A ring of 17 squares around 1/3 of a flux quantum

· A B C D
E F G ○ H
I ○ ○ ○ J
K L M N O
P Q · · ·

A flux f = 1/3 threads the hole ○, and the lettered unit squares are field-free, with Neumann walls. Bound the lowest eigenvalue λ₁ of the continuum magnetic Laplacian.

Bounds, including those on the difference between two levels, are rounded outwards (lower ones down, upper ones up). Gaps and that difference come from the printed bounds.

For an upper bound, let ψ have constant modulus, and let its phase change only across the strips from the hole to the outside: C, H, I, J, M and N of length 1; AF, BG and LQ of length 2; EFG of length 3. They cross at right angles in F and G, and add like resistors, to Σ1/length = 47/6, so λ₁ ≤ (2π/3)²/(17×47/6) ≤ 0.0330.

From below, split ψ into its means on the squares and a remainder, which costs at least π². That gives 1/λ₁ ≤ 1/a + 1/π², where a is the lowest level of the squares' graph Laplacian, with the phase 2π/3 on KL and PQ. Less 0.0199, that matrix has these Gaussian pivots:

square | neighbours | diagonal | pivot
A | B F | 1.9801 | 1.980
B | A C G | 2.9801 | 2.475
C | B D | 1.9801 | 1.576
D | C H | 1.9801 | 1.346
E | F I | 1.9801 | 1.980
F | A E G | 2.9801 | 1.828
G | B F | 1.9801 | 0.526
H | D J | 1.9801 | 1.105
I | E K | 1.9801 | 1.061
J | H O | 1.9801 | 1.045
K | I L P | 2.9801 | 2.010
L | K M Q | 2.9801 | 2.483
M | L N | 1.9801 | 1.577
N | M O | 1.9801 | 1.346
O | J N | 1.9801 | 0.278
P | K Q | 1.9801 | 1.310
Q | L P | 1.9801 | 0.00064

All 17 are positive, so a > 0.0199 and λ₁ ≥ 0.0198. On Crouzeix–Raviart triangles of diameter h:

h | edges | Liu's bound | linear Ritz | gap/Ritz | time
1 | 117 | 0.0219 | 0.0268 | 18% | 20 ms
1/2 | 438 | 0.0231 | 0.0251 | 8.0% | 40 ms
1/4 | 1692 | 0.02365 | 0.02442 | 3.2% | 80 ms
1/8 | 6648 | 0.02387 | 0.02418 | 1.3% | 0.4 s

Given Liu's bound on a higher level, Lehmann–Goerisch with quartic elements encloses two.

f | graph bound | given | λ₁ | λ₂ | strips' bound
1/16 | 0.000710 | λ₃ ≥ 0.245 | 0.0008587 to 0.0008589 | 0.1814 to 0.1815 | 3π²/25568 ≤ 0.00116
1/8 | 0.00283 | λ₃ ≥ 0.266 | 0.003430 to 0.003431 | 0.1625 to 0.1626 | 3π²/6392 ≤ 0.00464
1/4 | 0.0112 | λ₃ ≥ 0.313 | 0.01363 to 0.01364 | 0.1228 to 0.1229 | 3π²/1598 ≤ 0.0186
1/3 | 0.0198 | λ₃ ≥ 0.341 | 0.02402 to 0.02403 | 0.09867 to 0.09869 | 8π²/2397 ≤ 0.0330
3/8 | 0.0249 | λ₃ ≥ 0.353 | 0.03014 to 0.03016 | 0.08765 to 0.08767 | 27π²/6392 ≤ 0.0417
7/16 | 0.0331 | λ₃ ≥ 0.366 | 0.03992 to 0.03993 | 0.07314 to 0.07315 | 147π²/25568 ≤ 0.0568
1/2 | 0.0389 | λ₃ ≥ 0.371 | 0.04617 to 0.04618 | 0.06529 to 0.06531 | 6π²/799 ≤ 0.0742

At f = 1/2 they avoid crossing by 0.0191 to 0.0192, and the lower quartic state has these probabilities, in percent and uncertified:

  · 8.4 7.0 4.3 2.2
9.6 8.9 8.0   ○ 0.7
9.5   ○   ○   ○ 0.1
9.0 7.6 4.7 2.0 0.6
9.0 8.4   ·   ·   ·